Delsarte–Yudin bounds for 42 axes on ℝP² with the flat-topped repulsion exp(−(r/0.8)⁸)

N = 42 undirected axes in ℝ³ act as classical particles. Two at an angle θ have the distance r = sin θ. The energy E sums exp(−(r/0.8)⁸) over all 861 pairs, and E₀ is its minimum. Particles may coincide.

Bounds, including those on the energy's second difference in N, are rounded outwards (lower ones down, upper ones up). Gaps and the slack on the trial come from the printed bounds.

Write exp(−(r/0.8)⁸) as f(t), with t = cos²θ. The zonal polynomials of ℝP² are P₁ = (3t − 1)/2, P₂ = (35t² − 30t + 3)/8, P₃ = (231t³ − 315t² + 105t − 5)/16, P₄ = (6435t⁴ − 12012t³ + 6930t² − 1260t + 35)/128, P₅ = (46189t⁵ − 109395t⁴ + 90090t³ − 30030t² + 3465t − 63)/256, … By the addition theorem, each structure factor S_k = 1 + (1/21) Σ_pairs P_k(t) is a sum of squares. For h = Σ c_k P_k,
E = 882 c₀ − 21 h(1) + Σ_pairs (f − h) + 21 Σ_(k≥1) c_k S_k,
so E₀ ≥ 882 c₀ − 21 h(1) if h ≤ f and c₁, c₂, … ≥ 0. Numerically f = 0.366 + 0.864 P₁ − 0.0526 P₂ − 0.290 P₃ + 0.0728 P₄ + 0.0751 P₅ − 0.0339 P₆ + … The negative P₂ term rules out h = f.

Linear programs find h, and interval arithmetic proves h ≤ f. The dual optimum (uncertified) gives a particle w partners at each contact point t, and its first negative S_k shows the least degree worth trying next.
degree | t (w) with w ≥ 0.01 | f(t) | lower bound | next S_k ≤ −0.002 (k ≤ 30) | seconds
1 | 0.209 (35.4), 1 (5.6) | 0.097, 1 | 189.718 | S₂ = −1.1 | 0.05
2 | 0.2 (35), 1 (6) | 0.087, 1 | 189.97320 | – | 0.04

The best of 300 descents puts the particles on 6 sites, to within r = 0.02: 6 sites holding 7. Pairs of sites lie at t = 1/5 (×15). Its S_k start 0, 0, 18, 0, 5.5, 14. Its verified energy gives 189.97320 ≤ E₀ ≤ 189.97321. Random positions average 315.5, so the correlation energy (the amount that the upper bound saves) is 125.5. Relative to the correlation energy, the gap is 0.20% at degree 1 and under 0.0001% at 2.

A short certificate is exactly
h = 0.23919 + 0.7383 P₁ + 0.0225 P₂,
with h ≤ f proved on 12 subintervals. It has h(1) = 0.99999 against f(1) = 1, so E₀ ≥ 189.96579. Its slack on the trial is 0.00742. From unrounded values, the S_k supply under 0.1% of that. The table shares out the rest, assigning the trial's pairs to the nearest local minimum of f − h.
t | P₁, P₂ | f | h | pairs | share of slack
0.2 | −0.2, −0.2 | 0.08704 | 0.08703 | 735 | 83.0%
1 | 1, 1 | 1.00000 | 0.99999 | 126 | 17.0%

The same h gives E₀ ≥ 0.119595N² − 0.499995N for every N.
N | lower | trial's sites × occupancy | upper
40 | 171.352 | 4×7 + 2×6 | 171.863
41 | 180.53 | 1×8 + 3×7 + 2×6 | 181.62
42 | 189.96579 | 6×7 | 189.97321
43 | 199.631 | 1×8 + 5×7 | 199.958
44 | 209.536 | 2×8 + 4×7 | 210.052
With the best bounds for 42, this puts E₀(43) − 2E₀(42) + E₀(41) between 0.2 and 1.7.

Must particles come close? If all pairs have r ≥ r₀, h ≤ f is only needed there, and degree 30 gives E ≥ 190.295 for r₀ = 0.02. That exceeds the upper bound, so every ground state has a pair with r < 0.02.